Is K₂S linear or bent?

Let ρ be the departure of the K–S–K angle of K₂S from 180°, in radians, and model the bend as motion in a whole plane with radius ρ. In cm⁻¹,

H = −0.388∇² + V, V = 133ρ² + 204ρ⁴ + 76ρ⁶.

V was fitted to MP2/def2-TZVPP energies along a relaxed scan to ρ = 1.4 (rms error 0.7 cm⁻¹), and K = 0.388 comes from the mass-weighted length of that path's inner part; the rounded numbers define H. Its levels E(n, ℓ) have n radial nodes and angular momentum ℓ. Bound γ = 1 − 4[E(0,1) − E(0,0)]/[E(1,0) − E(0,0)], which is −1 for a harmonic linear molecule and +1 for a rigidly bent one. All claims are about this model, not about experiment.

Bounds, including derived ones, are rounded outwards (lower ones down, upper ones up). Slacks come from the printed numbers.

V is lowest at 180°, with harmonic quantum 2√(0.388·133) = 14.37. Put t = ρ². The uncertainty relation in sector ℓ is ⟨−∇²⟩⟨t⟩ ≥ (ℓ + 1)², so a line under V(t) gives a bound. V exceeds its tangent at t = b by (204 + 152b + 76t)(t − b)². For ℓ = 0, b = 0.05 gives −0.529 + 2√(0.388·153.97), so E(0,0) ≥ 14.92. For ℓ = 1, b = 0.09 gives −1.763 + 4√(0.388·171.5668), so E(0,1) ≥ 30.87. For ℓ = 2, b = 0.13 gives −3.78 + 6√(0.388·189.8932), so E(0,2) ≥ 47.7.

From above, the radial function ρ^p exp(−kt) has ⟨tʲ⟩ = (p + 1)…(p + j)/(2k)ʲ and kinetic energy 2Kk(1 + ℓ²/p), or 2Kk at ℓ = 0. For ℓ = 0, p = 0 and k = 10.6 give kinetic energy 8.2256 and ⟨V⟩ = 6.2736 + 0.9078 + 0.0479, so E(0,0) ≤ 15.455. For ℓ = 1, p = 1 and k = 11.2 give kinetic energy 17.3824 and ⟨V⟩ = 11.8750 + 2.4394 + 0.1623, so E(0,1) ≤ 31.860. For ℓ = 2, p = 2 and k = 11.7 give kinetic energy 27.2376 and ⟨V⟩ = 17.0513 + 4.4707 + 0.3559, so E(0,2) ≤ 49.116.

Barta's bound, the least local energy Hψ/ψ of a nodeless radial function, can follow the shape of V. The function exp(−22.559t)(1 + 0.549t)^23 has local energy

(15.4145 + 18.3462t − 21.2264t² + 102.024t³ + 144.934t⁴ + 22.9065t⁵)/(1 + 0.549t)²,

which dips to 15.4145 at t = 0 and 15.4144 at t = 0.1. The table gives its minimum, checked by Sturm's theorem, and each bound's slack, which is its distance to the opposite bound in the last row of the final table, relative to the zero-point energy 15.44.

ℓ | Barta's function | bound | slack | slack of the tangent | slack from above
0 | exp(−22.559t)(1 + 0.549t)^23 | 15.414 | 0.17% | 3.4% | 0.096%
1 | ρ exp(−27.178t)(1 + 0.394t)^43 | 31.770 | 0.34% | 6.2% | 0.24%
2 | ρ² exp(−30.56t)(1 + 0.334t)^60 | 48.971 | 0.54% | 8.8% | 0.40%

E(1,0) has a node, so Barta's bound does not reach it. Write V = −11.492096 + 233.7952ρ² + (237.44 + 76ρ²)(ρ² − 0.22)², and replace the square of R = ρ² − 0.22 by RPR ≤ R², where P projects on N states of the oscillator in front (and likewise for ρR, with ρ times those states), as Bazley and Fox do. That lowers every level and leaves a finite matrix. With Ritz values from above, in N + 2 states:

N | E(0,0) | E(0,1) | E(0,2) | E(1,0) | γ | time
1 | [15.15, 15.45] | [31.11, 31.83] | [47.8, 49.1] | [46.1, 50.1] | [−1.18, −0.79] | 10 ms
2 | [15.429, 15.441] | [31.809, 31.823] | [49.0458, 49.0542] | [48.4, 50.0] | [−0.990, −0.893] | 10 ms
3 | [15.43986, 15.44022] | [31.8208, 31.8227] | [49.0493, 49.0539] | [49.956, 49.970] | [−0.8986, −0.8975] | 10 ms
4 | [15.440194, 15.440211] | [31.822625, 31.822644] | [49.053862, 49.053895] | [49.9616, 49.9689] | [−0.89824, −0.89783] | 10 ms
5 | [15.440208, 15.440211] | [31.822634, 31.822644] | [49.053872, 49.053894] | [49.968782, 49.968837] | [−0.897842, −0.897836] | 10 ms

So in this model K₂S is quasi-linear, on the linear side. E(1,0) − E(0,2), which is zero for an oscillator, lies in [0.91488, 0.91497].

Gaps and ratios use the printed bounds unless stated. Intermediate decimals and uncertified values are each rounded from full precision. The verdict uses the row N = 5.